Sharing the kinetic energy among the terms of the potential −0.25/r + r³ in four dimensions

In the continuum in four dimensions, H = −∇² + V(r) (ħ = 1, mass ½), with V(r) = −0.25/r + r³. Bound the lowest level E for ℓ = 0, ℓ = 2 and ℓ = 4 by splitting H into two one-term problems. Errors, in brackets, are relative to the kinetic energy.

Bounds are rounded outwards (lower ones down, upper ones up), and the scaled levels ε are rounded down. Errors come from the printed numbers.

Give each term a share x of T = −∇². The lowest level of a sum is at least the sum of the lowest levels, which by scaling are 0.0625ε/x for −0.25/r and x^(3/5) ε for r³. Each ε is the level for coefficients of unit size. It depends on λ, where the centrifugal term is (λ² − ¼)/r². For −1/r, ε = −1/(1 + 2λ)². Validated node counts bound ε from below in the other cases. The best shares make ⟨T⟩ equal in the pieces' own ground states. Next, λ²/r² can have its own shares y, so that a piece's kinetic part is proportional to x(−d²/dr² − 1/(4r²)) + yλ²/r², and its own λ is λ√(y/x). The best y make the pieces agree on ⟨1/r²⟩ too. Moments are uncertified, as is a piece's slack, which is its energy in the true state minus its lowest level. Errors are measured from the middle of the true level's interval.

For ℓ = 0, λ = 1, and the true level has 4.52700 < E < 4.52701, ⟨T⟩ ≈ 2.93 and ⟨1/r²⟩ ≈ 1.42. With ε = −1/9 and 4.78991, equal shares give −0.014 + 3.160, or E ≥ 3.14 (47%), and ⟨T⟩ ≈ 0.0278 and 3.79. Shares 0.0487 and 0.9513 give −0.14260 + 4.64855, or E ≥ 4.505 (0.75%), with ⟨T⟩ ≈ 2.93 and 2.93, and ⟨1/r²⟩ ≈ 1.95 and 1.40. With both kinds of share:
term | x | y | own λ | ε | level | ⟨1/r²⟩ | share of slack
−0.25/r | 0.017 | 0.0763 | 2.1185 | −0.0364603 | −0.13405 | 1.42 | 97%
r³ | 0.983 | 0.9237 | 0.96937 | 4.70595 | 4.65778 | 1.42 | 3%
This sums to E ≥ 4.5237 (0.11%), so y removes 85% of the error. The radial function exp(−½(r/b)²) has ⟨H⟩ ≈ 2/b² − 0.221557/b + 3.32335b³. At b = 0.825 that is 2.93848 − 0.26855 + 1.86611, so E ≤ 4.5361 (0.31%). The radial function exp(−½(r/b)^2.2) has ⟨H⟩ ≈ 2.3805/b² − 0.23759/b + 2.54234b³. At b = 0.902 that is 2.92587 − 0.26340 + 1.86575, so E ≤ 4.5283 (0.044%).

For ℓ = 2, λ = 3, and the true level has 10.518525 < E < 10.518526, ⟨T⟩ ≈ 6.45 and ⟨1/r²⟩ ≈ 0.525. With ε = −1/49 and 10.6924, equal shares give −0.003 + 7.054, or E ≥ 7.05 (54%), and ⟨T⟩ ≈ 0.00510 and 8.47. Shares 0.0141 and 0.9859 give −0.09046 + 10.60169, or E ≥ 10.5112 (0.11%), with ⟨T⟩ ≈ 6.42 and 6.45, and ⟨1/r²⟩ ≈ 0.611 and 0.524. With both kinds of share:
term | x | y | own λ | ε | level | ⟨1/r²⟩
−0.25/r | 0.0036 | 0.0172 | 6.5574 | −0.00501934 | −0.087141 | 0.523
r³ | 0.9964 | 0.9828 | 2.9795 | 10.6282 | 10.605227 | 0.525
This sums to E ≥ 10.51808 (0.0069%), so y removes 94% of the error. The radial function r² exp(−½(r/b)^2.2) has ⟨H⟩ ≈ 5.0122509/b² − 0.153597/b + 6.1942597b³. At b = 0.881 that is 6.457746 − 0.174344 + 4.235621, so E ≤ 10.51903 (0.0078%).

For ℓ = 4, λ = 5, and the true level has 17.070073 < E < 17.070074, ⟨T⟩ ≈ 10.4 and ⟨1/r²⟩ ≈ 0.339. With ε = −1/121 and 17.2122, equal shares give −0.001 + 11.36, or E ≥ 11.3 (55%), and ⟨T⟩ ≈ 0.00207 and 13.6. Shares 0.00706 and 0.99294 give −0.07316 + 17.13919, or E ≥ 17.0660 (0.039%), with ⟨T⟩ ≈ 10.4 and 10.4, and ⟨1/r²⟩ ≈ 0.377 and 0.339. With both kinds of share:
term | x | y | own λ | ε | level | ⟨1/r²⟩
−0.25/r | 0.0016 | 0.00804 | 11.208 | −0.00182371 | −0.071239 | 0.339
r³ | 0.9984 | 0.99196 | 4.9838 | 17.1576 | 17.141123 | 0.339
This sums to E ≥ 17.06988 (0.0019%), so y removes 95% of the error. The radial function r⁴ exp(−½(r/b)^2.2) has ⟨H⟩ ≈ 7.768373/b² − 0.123313/b + 10.554136b³. At b = 0.866 that is 10.358438 − 0.142394 + 6.854509, so E ≤ 17.07056 (0.0047%).